Bound states of a network with four attractive vertices and two leads

The wires are AB, AC, BD, CJ, DG, EF, EH, HJ of length 1; BE, FI of length 2. Half-infinite leads start at E and J. A continuous ψ has the energy ∫ψ′² + Σαψ(vertex)², with α = −2 at D, F, G and J; α = 0 at B and E; α = 2 at A, C, H and I. Count the levels λ = −κ² below the continuum, and bound them.

Bounds on λ and κ are rounded outwards (lower ones down, upper ones up), and for the supersolution κ coth κℓ is rounded down and κ/sinh κℓ up. Percentages and factors come from the printed bounds, and are rounded up.

For given vertex values, named after the vertices, the least energy is approached with ψ linear on the wires and nearly constant on the leads:

4A² + 5B²/2 + 4C² + 5E²/2 − F²/2 − G² + 4H² + 5I²/2 − 2AB − 2AC − 2BD − BE − 2CJ − 2DG − 2EF − 2EH − FI − 2HJ
= −(G + D)² + (D − B)² + (5/2)(I − F/5)² − (3/5)(F + 5E/3)² + 4(A − B/4 − C/4)² + (5/4)(B − C/5 − 2E/5)² + (37/10)(C − E/37 − 10J/37)² + (440/111)(E − 111H/440 − 3J/440)² + (1649/440)(H − 443J/1649)² − (892/1649)J².

With three negative squares, there are exactly three negative levels.

Cutting every wire at its midpoint lowers all levels, and forcing ψ = 0 at a vertex's neighbours raises the lowest. Either way, each attractive vertex is left at the centre of a star, whose κ solves one equation.

vertex | cut star | pinned star
D | κ[2 tanh(κ/2)] = 2, κ ≤ 1.544 | unbound: Σ1/ℓ = 2 ≥ 2
F | κ[tanh(κ/2) + tanh(κ)] = 2, κ ≤ 1.362 | κ[coth(κ) + coth(2κ)] = 2, κ ≥ 0.742
G | κ[tanh(κ/2)] = 2, κ ≤ 2.4 | κ[coth(κ)] = 2, κ ≥ 1.91
J | κ[1 + 2 tanh(κ/2)] = 2, κ ≤ 1.028 | unbound: Σ1/ℓ = 2 ≥ 2

So −5.76 ≤ λ₁ ≤ −3.64.

For given vertex values, the least energy plus κ²∫ψ² is a quadratic form. Its matrix Q has the diagonal α + κ×(leads) + Σκ coth κℓ and the off-diagonals −κ/sinh κℓ. At κ = 2.07, (κ coth κℓ, κ/sinh κℓ) is (2.136, 0.531) for ℓ = 1; (2.071, 0.066) for ℓ = 2. Rounded down and applied to (1, 1, 1, 5, 1, 1, 20, 1, 1, 1), Q gives

A: 6.272×1 − 0.531×(1 + 1) = 5.21
B: 6.343×1 − 0.531×(1 + 5) − 0.066×1 = 3.091
C: 6.272×1 − 0.531×(1 + 1) = 5.21
D: 2.272×5 − 0.531×(1 + 20) = 0.209
E: 8.413×1 − 0.066×1 − 0.531×(1 + 1) = 7.285
F: 2.207×1 − 0.531×1 − 0.066×1 = 1.61
G: 0.136×20 − 0.531×5 = 0.065
H: 6.272×1 − 0.531×(1 + 1) = 5.21
I: 4.071×1 − 0.066×1 = 4.005
J: 4.342×1 − 0.531×(1 + 1) = 3.28

Such a positive vector with no negative row (a supersolution) makes Q positive semidefinite, so λ₁ ≥ −4.2849. In general Q has one negative pivot for each level below −κ². Take the pivots from A to J.

At κ = 2.061 they are 6.26, 6.27, 6.21, 2.21, 8.38, 2.16, 0.00029, 6.22, 4.06, 4.23, and at 2.06 the negative one is G's −0.00086, so −4.2478 ≤ λ₁ ≤ −4.2436.
At κ = 0.907 they are 4.52, 3.31, 4.34, 0.289, 4.33, 0.040, −3.47, 3.59, 0.218, 0.548, and at 0.906 the negative ones are G's −3.5 and J's −0.63, so −0.8227 ≤ λ₂ ≤ −0.8208.
At κ = 0.392 they are 4.10, 2.47, 3.85, −0.286, 3.12, −0.655, 2.31, 3.93, 2.89, 0.0015, and at 0.391 the negative ones are D's −0.29, F's −0.66 and J's −0.00022, so −0.15367 ≤ λ₃ ≤ −0.15288.

Against those upper bounds, κ² of the deepest cut stars overstates the binding energies by at most 36%, a factor of 3.0 and a factor of 13, and the supersolution, with κ set just above the numerical ground state's, overstates the first by at most 0.98%.